CH₃ torsion in 1-methylbenzimidazole: the A–E splitting

The CH₃ group of 1-methylbenzimidazole (SMILES Cn1cnc2ccccc21) turns about its C–N bond. In cm⁻¹, on 2π-periodic functions,

H = −5.3 d²/dφ² + V, V = 409(1 − cos 3φ)/2 − 26(1 − cos 6φ)/2.

V was fitted to MP2/def2-TZVP energies along a relaxed scan, and F = 5.3 comes from the reduced moment of inertia; the rounded numbers define H.

H mixes the waves exp(imφ) only within a class of m modulo 3. Let E_A and E_E be the lowest levels for m ≡ 0 and m ≡ 1, and bound δ = E_E − E_A. All claims are about this model, not about experiment.

Bounds, including derived ones, are rounded outwards (lower ones down, upper ones up). Widths, ratios and the difference of two Ritz values come from the printed numbers.

With c = cos 3φ, V = 178.5 − 204.5c + 26c² ≥ 0. The positive function exp(bc) has local energy Hψ/ψ = V + 47.7(bc − b²(1 − c²)). At b = 1.17 that is 113.2035 − 148.691c + 91.29653c², least at c = 0.814, so by Barta's inequality both levels are at least 52.66.

In plane waves the diagonal is 5.3m² + 191.5, and m is coupled to m ± 3 by −102.25 and to m ± 6 by 6.5. For E_E keep the 5 waves m = −5, −2, 1, 4, 7, whose diagonal entries are 324, 212.7, 196.8, 276.3, 451.2. The lowest eigenvector of this block is about (0.213, 0.592, 0.691, 0.347, 0.079), and gives E_E ≤ 60.51.

Since V ≥ 0 and E_E ≤ 60.6, on the omitted waves H − E_E is at least the diagonal matrix 5.3m² − 60.6, which is 278.6 at m = −8, 469.4 at m = 10, 580.7 at m = −11 and 835.1 at m = 13, and larger beyond. Eliminating them (a Schur complement) therefore takes at most Σₘ H_am H_mb/(5.3m² − 60.6) from the block, as a matrix in a and b. The corners lose 102.25²/278.6 + 6.5²/580.7 = 37.600 at m = −5 and 102.25²/469.4 + 6.5²/835.1 = 22.324 at m = 7; the off-diagonal entries beside them lose −2.39 and −1.42, and the diagonal loses 0.152 at m = −2 and 0.0900 at m = 4. With 59.08 subtracted from its diagonal, the lowered block has the positive pivots 227.3, 109.6, 47.39, 20.84, 0.54. So E_E ≥ 59.08.

Keeping more waves of least |m| in each class gives:

waves | E_A | E_E | δ | width/final δ | time
1 | ≤ 191.5 | ≤ 196.9 | no bound | – | 1 ms
3 | [36, 72] | [−14, 75] | [−86, 39] | 11000 | 7 ms
5 | [59.442, 60.131] | [59.08, 60.51] | [−1.1, 1.1] | 200 | 10 ms
7 | [59.6896, 59.6936] | [59.697, 59.712] | [0.003, 0.023] | 1.8 | 30 ms
9 | [59.69050465, 59.69050476] | [59.701508, 59.701520] | [0.011003, 0.011016] | 0.0012 | 40 ms
11 | [59.69050466, 59.69050475] | [59.70151056, 59.70151073] | [0.01100581, 0.01100607] | 2.4×10⁻⁵ | 60 ms

With 1 wave the omitted floor, 47.7 at |m| = 3, is not above the rounded upper bound 191.5, so E_A has no Schur bound. Barta's bound misses E_A by 7.0, or 640 times δ, and the Schur bound overtakes it with 5 waves. The two levels' brackets separate with 7 waves. The difference of two Ritz values is no bound: with 5 waves it is 0.38. For 1-methylbenzimidazole the splitting is 329.94 to 329.96 MHz, 0.00208 of the free rotor's value 5.3 cm⁻¹.

Changing one thing at a time:

change | waves | E_A | δ | lower end/0.01100581
CD₃ (F = 2.69) | 15 | [42.745, 42.746] | [0.0001014, 0.0001015] | 0.00921
CT₃ (F = 1.82) | 17 | [35.219, 35.220] | [3.099×10⁻⁶, 3.100×10⁻⁶] | 0.000282
cos 6φ term dropped | 13 | [66.703, 66.704] | [0.00863000, 0.00863002] | 0.784
coefficient 409 lowered to 350 | 11 | [54.013, 54.014] | [0.02343, 0.02344] | 2.13
coefficient 409 raised to 470 | 11 | [65.097, 65.098] | [0.005270, 0.005271] | 0.479

Without the term in cos 6φ H is Mathieu's operator with q = 409/47.7 ≈ 8.57442. The deep-well formula 286.2·√(2/π)·q^(3/4)·exp(−4√q) gives 0.009369, which is 1.09 times the certified 0.00863000.

Gaps and ratios use the printed bounds unless stated. Intermediate decimals and uncertified values are each rounded from full precision. The final splitting is the row with 11 waves.